Lowest level of a polyomino of 17 squares with free and hard walls

· A B · · ·
· C D E F ·
· G H I J ·
K L M N O P
· · Q · · ·

In the union of these 17 unit squares, a particle has the energy ∫|∇ψ|² + ∮αψ², so that ∂ψ/∂n + αψ = 0 on the boundary. Here α = ∞ (hard, ψ = 0) along the right of P; and α = 0 (free, or Neumann) on every other wall. Bound the lowest eigenvalue λ, in the continuum. Where is the coarse lower bound's slack?

Bounds are rounded outwards (lower ones down, upper ones up). Gaps come from the printed bounds.

Along a straight run of squares, the energy per unit probability is at least the lowest level of an interval with the same length and end coefficients.

direction | runs | length | α at the ends | level ≥
along x | AB | 2 | 0, 0 | 0
along x | CDEF, GHIJ | 4 | 0, 0 | 0
along x | KLMNOP | 6 | 0, ∞ | 0.0685
along x | Q | 1 | 0, 0 | 0
along y | ACGL | 4 | 0, 0 | 0
along y | BDHMQ | 5 | 0, 0 | 0
along y | EIN, FJO | 3 | 0, 0 | 0
along y | K, P | 1 | 0, 0 | 0

No square's two runs are cheaper than A's, so slicing gives only λ ≥ 0.

From above, try a piecewise bilinear ψ with these corner values:

 · 17 17 17  ·  ·  ·
 · 17 17 16 14 14  ·
 · 17 16 15 14 13  ·
17 17 16 15 13  9  0
17 17 16 15 12  7  0
 ·  · 16 16  ·  ·  ·

Summed over A to Q, ∫|∇ψ|² = (0 + 4 + 4 + 12 + 16 + 4 + 6 + 6 + 16 + 84 + 0 + 6 + 6 + 40 + 136 + 394 + 4)/6 = 123 and ∫ψ² = (10404 + 10102 + 10102 + 9222 + 7840 + 6808 + 9804 + 8652 + 7318 + 5442 + 10404 + 9804 + 8652 + 6826 + 3850 + 772 + 8932)/36 = 22489/6. So λ ≤ 738/22489 ≤ 0.03282.

Hersch's method gives each shared edge its own number p, and adds p∫ψ² over that edge to the energy on one side and −p∫ψ² on the other, which changes nothing in total. Each square then separates into intervals with these Robin coefficients at their ends (α at walls), and λ is at least the lowest square's level. The table gives each interval's two coefficients and its ground state, with rounded constants and coordinates measured within the square, and adds up the exact levels, each rounded down.

square | x ends: ground state | y ends: ground state | level ≥
A | (0, 0.016): cos(0.126x) | (0.013, 0): cos(0.114(1−y)) | 0.0159 + 0.0129 = 0.0288
B | (−0.016, 0): cosh(0.127(1−x)) | (0.046, 0): cos(0.213(1−y)) | −0.0161 + 0.0453 = 0.0292
C | (0, 0.029): cos(0.169x) | (0.013, −0.013): exp(0.013y) | 0.0287 − 0.0002 = 0.0285
D | (−0.029, 0.085): cos(0.229x + 0.13) | (0.024, −0.046): cosh(0.153y + 0.16) | 0.0525 − 0.0233 = 0.0292
E | (−0.085, 0.06): cosh(0.174(1−x) + 0.36) | (0.06, 0): cos(0.243(1−y)) | −0.0304 + 0.0588 = 0.0284
F | (−0.06, 0): cosh(0.247(1−x)) | (0.093, 0): cos(0.300(1−y)) | −0.0613 + 0.0901 = 0.0288
G | (0, 0.051): cos(0.224x) | (−0.008, −0.013): cosh(0.145y − 0.055) | 0.0501 − 0.0211 = 0.0290
H | (−0.051, 0.096): cos(0.199x + 0.25) | (0.014, −0.024): cosh(0.102y + 0.14) | 0.0395 − 0.0104 = 0.0291
I | (−0.096, 0.149): cos(0.195x + 0.46) | (0.054, −0.06): cosh(0.0962y + 0.63) | 0.0380 − 0.0093 = 0.0287
J | (−0.149, 0): cosh(0.396(1−x)) | (0.323, −0.093): cos(0.431y − 0.64) | −0.1568 + 0.1855 = 0.0287
K | (0, 0.029): cos(0.169x) | (0, 0): 1 | 0.0287
L | (−0.029, 0.051): cos(0.143x + 0.20) | (0, 0.008): cos(0.0893y) | 0.0203 + 0.0079 = 0.0282
M | (−0.051, 0.132): cos(0.269x + 0.19) | (−0.029, −0.014): cosh(0.208(1−y) − 0.067) | 0.0723 − 0.0433 = 0.0290
N | (−0.132, 0.252): cos(0.289x + 0.43) | (0, −0.054): cosh(0.234y) | 0.0833 − 0.0550 = 0.0283
O | (−0.252, 0.99): sin(0.624(1−x) + 0.56) | (0, −0.323): cosh(0.601y) | 0.3899 − 0.3610 = 0.0289
P | (−0.99, ∞): sin(0.173(1−x)) | (0, 0): 1 | 0.0299
Q | (0, 0): 1 | (0, 0.029): cos(0.169y) | 0.0287

Hence λ ≥ 0.0282, set by L. Subdividing tightens this. Each row below uses the optimal p on its grid for the lower bound, and Rayleigh–Ritz with piecewise biquadratic functions for the upper one. Graded parts grow as 1:3:5:… from both ends.

parts per side | numbers p | functions | lower | upper | gap/upper | time
1 | 23 | 88 | 0.0288 | 0.0307 | 6.2% | 9 ms
2 equal | 114 | 312 | 0.02977 | 0.03052 | 2.5% | 20 ms
4 graded | 500 | 1168 | 0.03020 | 0.03042 | 0.72% | 50 ms
8 graded | 2088 | 4512 | 0.030344 | 0.030403 | 0.19% | 0.2 s
16 graded | 8528 | 17728 | 0.030384 | 0.030400 | 0.053% | 0.7 s

With undivided squares, the best p makes all 17 levels equal, and their Lagrange multipliers act as probabilities. On the best trial state the 17 inequalities have a total slack of 0.030400 − 0.0288 ≈ 0.0016. The shares, uncertified, are:

square | multiplier | trial probability | slack
K | 7.7% | 7.7% | <0.1%
A | 7.5% | 7.6% | 0.1%
C | 7.4% | 7.4% | 0.1%
B | 7.4% | 7.4% | 1.3%
G | 7.2% | 7.2% | 0.3%
L | 7.3% | 7.2% | 0.2%
D | 6.9% | 6.9% | 0.7%
Q | 6.7% | 6.6% | 3.9%
H | 6.5% | 6.6% | 0.4%
M | 6.4% | 6.4% | 1.7%
E | 6.0% | 6.0% | 0.9%
I | 5.4% | 5.4% | 3.0%
F | 5.3% | 5.2% | 0.9%
N | 4.9% | 4.9% | 2.9%
J | 4.3% | 4.2% | 43.3%
O | 2.7% | 2.8% | 29.3%
P | 0.4% | 0.5% | 11.0%